Density-matrix bounds for HNNHNH as it twists about N1–N2, (8e, 7o)

The model geometry is planar C2v, with these bond lengths in Å: N1–N2, N2–N3 1.27; N1–H1, N3–H3 1.02; N2–H2 1.02. Angles: N3–N2–N1 136°, H1–N1–N2 107°. Dihedral: N3–N2–N1–H1 0°. From there the two halves turn rigidly about N1–N2, until the dihedral H1–N1–N2–N3 is θ = 0°, 30°, 60°, 90°, 120°, 150° and 180°. At each point H is the Coulomb Hamiltonian of 8 electrons in the 7 natural orbitals of a singlet CASSCF/cc-pVDZ solution, with 8 inner orbitals kept full. This finite model is defined by its integrals in double precision, and its lower bounds say nothing about the continuum.

Orbitals at 0° (main atomic weights):
1: σ(N–N); N1/N3 2p 42%, N2 2s 27%
2: π(N–N); N2 2p 63%, N1/N3 2p 37%
3: σ(N–N); N1/N3 2p 54%, N2 2p 43%
4: nonbonding π; N1/N3 2p 98%
5: π*(N–N); N1/N3 2p 63%, N2 2p 37%
6: σ*(N–N); N1/N3 2p 46%, N2 2s 29%
7: σ*(N–N); N2 2p 41%, N1/N3 2p 37%

E(θ) is H's lowest singlet eigenvalue, in millihartree (mEh) from −164.983 hartree. The correlation energy will mean its depth below the restricted Hartree–Fock solution of H that is reached from Φ, the closed-shell determinant of these orbitals with most weight in that state. How do the lower bounds hold up along this path, and do MP2 or coupled cluster fall below them?

Energy bounds are rounded outwards (lower ones down, upper ones up), and MP2, CCSD and CCSD(T) energies towards E. The bounds' gaps, and the percentages that follow, come from the printed numbers.

⟨H⟩ is linear in the one- and two-electron density matrices (the moments), so its minimum under conditions that every state obeys is a lower bound, here certified in interval arithmetic. The minimizing moments are called the optimum. With annihilators a, occupations n = a†a and their total N, ⟨B†B⟩ ≥ 0 for any linear combination B of monomials aa (D), a†a† (Q) or a†a (G). For aaa (T1) or a†aa (T2), the three-electron terms cancel in ⟨B†B + BB†⟩ ≥ 0. The moments are spin-invariant, and obey the sum rules ⟨X(N − 8)⟩ = ⟨XS_z⟩ = 0 for X = 1 or a†a.

Full CI gives the trial state Ψ, which is numerically exact, so the gaps below are the lower bounds' own slack.
θ | natural occupations | weight of Φ | correlation energy | E ≤
0° | 1.98 1.98 1.97 1.90 0.12 0.03 0.02 | 0.92 | 124 | −124.766
30° | 1.98 1.98 1.97 1.90 0.13 0.03 0.02 | 0.92 | 124 | −114.284
60° | 1.98 1.97 1.97 1.90 0.13 0.03 0.02 | 0.92 | 123 | −87.025
90° | 1.99 1.98 1.97 1.91 0.11 0.03 0.02 | 0.93 | 116 | −64.571
120° | 1.98 1.98 1.97 1.90 0.12 0.03 0.02 | 0.92 | 122 | −85.371
150° | 1.98 1.98 1.97 1.90 0.13 0.03 0.02 | 0.91 | 124 | −109.473
180° | 1.98 1.98 1.97 1.90 0.12 0.03 0.02 | 0.92 | 124 | −118.042

Lower bounds, with each gap as a share of the correlation energy:
θ | DQ | DQG | DQG+T1 | DQG+T1+T2
0° | −480 (286%) | −134.62 (7.9%) | −128.55 (3.1%) | −125.324 (0.45%)
30° | −470 (287%) | −124.25 (8.0%) | −118.11 (3.1%) | −114.842 (0.45%)
60° | −442 (289%) | −97.08 (8.2%) | −90.87 (3.1%) | −87.579 (0.45%)
90° | −407 (295%) | −73.36 (7.6%) | −67.82 (2.8%) | −65.033 (0.40%)
120° | −439 (290%) | −95.40 (8.2%) | −89.11 (3.1%) | −85.896 (0.43%)
150° | −464 (286%) | −119.42 (8.0%) | −113.17 (3.0%) | −110.011 (0.43%)
180° | −472 (285%) | −127.86 (7.9%) | −121.69 (2.9%) | −118.584 (0.44%)
mean seconds | 0.2 | 0.3 | 0.7 | 6.0

Next is the DQG optimum, uncertified. An eigenvalue is the least value of a condition's mean square over B with coefficients of norm 1 (– if above −10⁻⁵).
θ | DQG gap | largest difference from Ψ's occupations | T1 eigenvalue | T2 eigenvalue | gap closed by T1
0° | 9.854 | 0.011 | −0.0061 | −0.0076 | 62%
30° | 9.966 | 0.011 | −0.0061 | −0.0077 | 62%
60° | 10.055 | 0.012 | −0.0063 | −0.0082 | 62%
90° | 8.789 | 0.013 | −0.0057 | −0.0078 | 63%
120° | 10.029 | 0.012 | −0.0063 | −0.0082 | 63%
150° | 9.947 | 0.011 | −0.0062 | −0.0078 | 63%
180° | 9.818 | 0.011 | −0.0061 | −0.0076 | 63%

At 0°, Ψ has the leading weights |2222000⟩ 0.917, |2220200⟩ 0.042, |2211110⟩ 0.0086 (digits are occupations of that point's natural orbitals, in order). The DQG optimum violates T2, for example on orbitals 2 [π(N–N)], 3 [σ(N–N)], 4 [nonbonding π], 5 [π*(N–N)] and 6, 7 [σ*(N–N)]. Take B₁ = a†₅↓a₇↑a₆↑, B₂ = a†₂↓a₆↑a₃↑ and B₃ = a†₄↓a₇↑a₃↑ (braces are anticommutators).
rounded mean of | Ψ | DQG
{B₁†, B₁} = (1−n₅↓)n₆↑n₇↑ + n₅↓(1−n₆↑)(1−n₇↑) = n₅↓ − n₅↓n₆↑ − n₅↓n₇↑ + n₆↑n₇↑ | 0.0520 | 0.0537
{B₂†, B₂} = (1−n₂↓)n₃↑n₆↑ + n₂↓(1−n₃↑)(1−n₆↑) | 0.0073 | 0.0069
{B₃†, B₃} = n₃↑(1−n₄↓)n₇↑ + (1−n₃↑)n₄↓(1−n₇↑) | 0.0047 | 0.0019
{B₁†, B₂} = −[n₆↑ + (1−n₆↑)]a†₂↓a†₇↑a₅↓a₃↑ = −a†₂↓a†₇↑a₅↓a₃↑ | −0.0053 | −0.0070
{B₁†, B₃} = [n₇↑ + (1−n₇↑)]a†₄↓a†₆↑a₅↓a₃↑ = a†₄↓a†₆↑a₅↓a₃↑ | 0.0099 | 0.0119
{B₂†, B₃} = −[n₃↑ + (1−n₃↑)]a†₄↓a†₆↑a₇↑a₂↓ = −a†₄↓a†₆↑a₇↑a₂↓ | 0.0013 | 0.0024
For B = B₁ + B₂ − 3B₃, the last column gives ⟨B†B + BB†⟩ = 0.0537 + 0.0069 + 9×0.0019 − 2×0.0070 − 6×0.0119 − 6×0.0024 = −0.0221, against 0.0238 in Ψ. Alone, this 3×3 block gives E ≥ −134.36, closing 2.6% of the gap.

That optimum also violates T1, for example on orbitals 2 [π(N–N)], 4 [nonbonding π] and 5 [π*(N–N)]. Take B₁ = a₄↓a₄↑a₂↑ and B₂ = a₅↓a₅↑a₂↑.
rounded mean of | Ψ | DQG
{B₁†, B₁} = n₂↑n₄↑n₄↓ + (1−n₂↑)(1−n₄↑)(1−n₄↓) = 1 − n₂↑ − n₄↑ − n₄↓ + n₂↑n₄↑ + n₂↑n₄↓ + n₄↑n₄↓ | 0.9336 | 0.9312
{B₂†, B₂} = n₂↑n₅↑n₅↓ + (1−n₂↑)(1−n₅↑)(1−n₅↓) | 0.0446 | 0.0442
{B₁†, B₂} = [n₂↑ + (1−n₂↑)]a†₄↑a†₄↓a₅↓a₅↑ = a†₄↑a†₄↓a₅↓a₅↑ | −0.1995 | −0.2065
In the last column the cross term's size exceeds the Cauchy–Schwarz limit √(0.9312×0.0442) = 0.2029. For B = B₁ + 5B₂, ⟨B†B + BB†⟩ = 0.9312 + 25×0.0442 − 10×0.2065 = −0.0288, against 0.0536 in Ψ. Alone, this 2×2 block gains next to nothing.

At 60°, where the DQG gap is largest in mEh, Ψ has the leading weights |2222000⟩ 0.915, |2220200⟩ 0.043, |2211110⟩ 0.0074. The DQG optimum violates T1, for example on orbitals 2 [π(N–N)], 3 [σ(N–N)], 4 [mixed], 5 [π*(N–N)] and 6, 7 [σ*(N–N)]. Take B₁ = a₅↓a₅↑a₃↑, B₂ = a₆↑a₅↑a₄↓ and B₃ = a₇↑a₅↑a₂↓.
rounded mean of | Ψ | DQG
{B₁†, B₁} = n₃↑n₅↑n₅↓ + (1−n₃↑)(1−n₅↑)(1−n₅↓) = 1 − n₃↑ − n₅↑ − n₅↓ + n₃↑n₅↑ + n₃↑n₅↓ + n₅↑n₅↓ | 0.0546 | 0.0597
{B₂†, B₂} = n₄↓n₅↑n₆↑ + (1−n₄↓)(1−n₅↑)(1−n₆↑) | 0.0051 | 0.0028
{B₃†, B₃} = n₂↓n₅↑n₇↑ + (1−n₂↓)(1−n₅↑)(1−n₇↑) | 0.0058 | 0.0024
{B₁†, B₂} = [n₅↑ + (1−n₅↑)]a†₃↑a†₅↓a₆↑a₄↓ = a†₃↑a†₅↓a₆↑a₄↓ | 0.0094 | 0.0112
{B₁†, B₃} = [n₅↑ + (1−n₅↑)]a†₃↑a†₅↓a₇↑a₂↓ = a†₃↑a†₅↓a₇↑a₂↓ | 0.0043 | 0.0058
{B₂†, B₃} = [n₅↑ + (1−n₅↑)]a†₄↓a†₆↑a₇↑a₂↓ = a†₄↓a†₆↑a₇↑a₂↓ | −0.0012 | −0.0020
For B = B₁ − 3B₂ − 2B₃, the last column gives ⟨B†B + BB†⟩ = 0.0597 + 9×0.0028 + 4×0.0024 − 6×0.0112 − 4×0.0058 − 12×0.0020 = −0.0199, against 0.0357 in Ψ. Alone, this 3×3 block gives E ≥ −96.96, closing 1.2% of the gap.

That optimum also violates T2, for example on orbitals 2 [π(N–N)], 4 [mixed], 5 [π*(N–N)] and 6 [σ*(N–N)]. Take B₁ = a†₆↓a₆↑a₅↑, B₂ = a†₄↓a₄↑a₂↑ and B₃ = a†₄↓a₅↑a₄↑, with {B₁†, B₂} = 0.
rounded mean of | Ψ | DQG
{B₁†, B₁} = n₅↑n₆↑(1−n₆↓) + (1−n₅↑)(1−n₆↑)n₆↓ = n₆↓ + n₅↑n₆↑ − n₅↑n₆↓ − n₆↑n₆↓ | 0.0073 | 0.0039
{B₂†, B₂} = n₂↑n₄↑(1−n₄↓) + (1−n₂↑)(1−n₄↑)n₄↓ | 0.0052 | 0.0032
{B₃†, B₃} = n₄↑(1−n₄↓)n₅↑ + (1−n₄↑)n₄↓(1−n₅↑) | 0.0012 | 0.0012
{B₁†, B₃} = −[n₅↑ + (1−n₅↑)]a†₄↓a†₆↑a₆↓a₄↑ = −a†₄↓a†₆↑a₆↓a₄↑ | −0.0008 | −0.0026
{B₂†, B₃} = −[n₄↑(1−n₄↓) − (1−n₄↑)n₄↓]a†₂↑a₅↑ = −(n₄↑ − n₄↓)a†₂↑a₅↑ | −0.0012 | −0.0024
For B = B₁ + B₂ + 2B₃, the last column gives ⟨B†B + BB†⟩ = 0.0039 + 0.0032 + 4×0.0012 − 4×0.0026 − 4×0.0024 = −0.0081, against 0.0093 in Ψ. Alone, this 3×3 block gives E ≥ −97.03, closing 0.5% of the gap.

At 90°, Ψ has the leading weights |2222000⟩ 0.925, |2220200⟩ 0.038, |2211110⟩ 0.0070. The DQG optimum violates T1, for example on orbitals 3 [σ(N–N)], 4 [π(N2–N3)], 5 [π*(N–N)] and 6, 7 [σ*(N–N)]. Take B₁ = a₅↓a₅↑a₃↑, B₂ = a₇↑a₅↑a₄↓ and B₃ = a₆↑a₅↑a₄↓.
rounded mean of | Ψ | DQG
{B₁†, B₁} = n₃↑n₅↑n₅↓ + (1−n₃↑)(1−n₅↑)(1−n₅↓) = 1 − n₃↑ − n₅↑ − n₅↓ + n₃↑n₅↑ + n₃↑n₅↓ + n₅↑n₅↓ | 0.0472 | 0.0515
{B₂†, B₂} = n₄↓n₅↑n₇↑ + (1−n₄↓)(1−n₅↑)(1−n₇↑) | 0.0064 | 0.0057
{B₃†, B₃} = n₄↓n₅↑n₆↑ + (1−n₄↓)(1−n₅↑)(1−n₆↑) | 0.0045 | 0.0021
{B₁†, B₂} = [n₅↑ + (1−n₅↑)]a†₃↑a†₅↓a₇↑a₄↓ = a†₃↑a†₅↓a₇↑a₄↓ | 0.0041 | 0.0047
{B₁†, B₃} = [n₅↑ + (1−n₅↑)]a†₃↑a†₅↓a₆↑a₄↓ = a†₃↑a†₅↓a₆↑a₄↓ | −0.0082 | −0.0099
{B₂†, B₃} = [n₄↓n₅↑ − (1−n₄↓)(1−n₅↑)]a†₇↑a₆↑ = −(1 − n₄↓ − n₅↑)a†₇↑a₆↑ | 0.0014 | 0.0028
For B = B₁ − 2B₂ + 3B₃, the last column gives ⟨B†B + BB†⟩ = 0.0515 + 4×0.0057 + 9×0.0021 − 4×0.0047 − 6×0.0099 − 12×0.0028 = −0.0186, against 0.0309 in Ψ. Alone, this 3×3 block, the better of two tried, gives E ≥ −73.25, closing 1.3% of the gap.

MP2, CCSD (iterated from the CISD amplitudes) and CCSD(T) are floating-point values for the same H, on the restricted Hartree–Fock solution that Φ relaxes to.
θ | HOMO–LUMO gap (hartree) | MP2 | CCSD | CCSD(T)
0° | 0.53 | −103.3 | −120.9 | −123.71
30° | 0.53 | −92.4 | −110.3 | −113.21
60° | 0.52 | −64.9 | −83.1 | −85.93
90° | 0.55 | −43.9 | −62.1 | −63.73
120° | 0.52 | −63.1 | −81.6 | −84.32
150° | 0.53 | −87.3 | −105.6 | −108.43
180° | 0.53 | −96.2 | −114.2 | −117.01
All the values shown lie above the upper bounds, and so above E.

One point's lower bound and another's upper bound enclose E(90°) − E(0°), which the trial energies put at 60.195.
conditions | at least | at most | width over that
DQG | −73.36 − (−124.766) = 51.406 | −64.571 − (−134.62) = 70.049 | 31%
DQG+T1 | −67.82 − (−124.766) = 56.946 | −64.571 − (−128.55) = 63.979 | 12%
DQG+T1+T2 | −65.033 − (−124.766) = 59.733 | −64.571 − (−125.324) = 60.753 | 1.7%
DQG+T1 proves that 0° is the lowest of these points in this orbital space, whereas DQG cannot rule out 180°.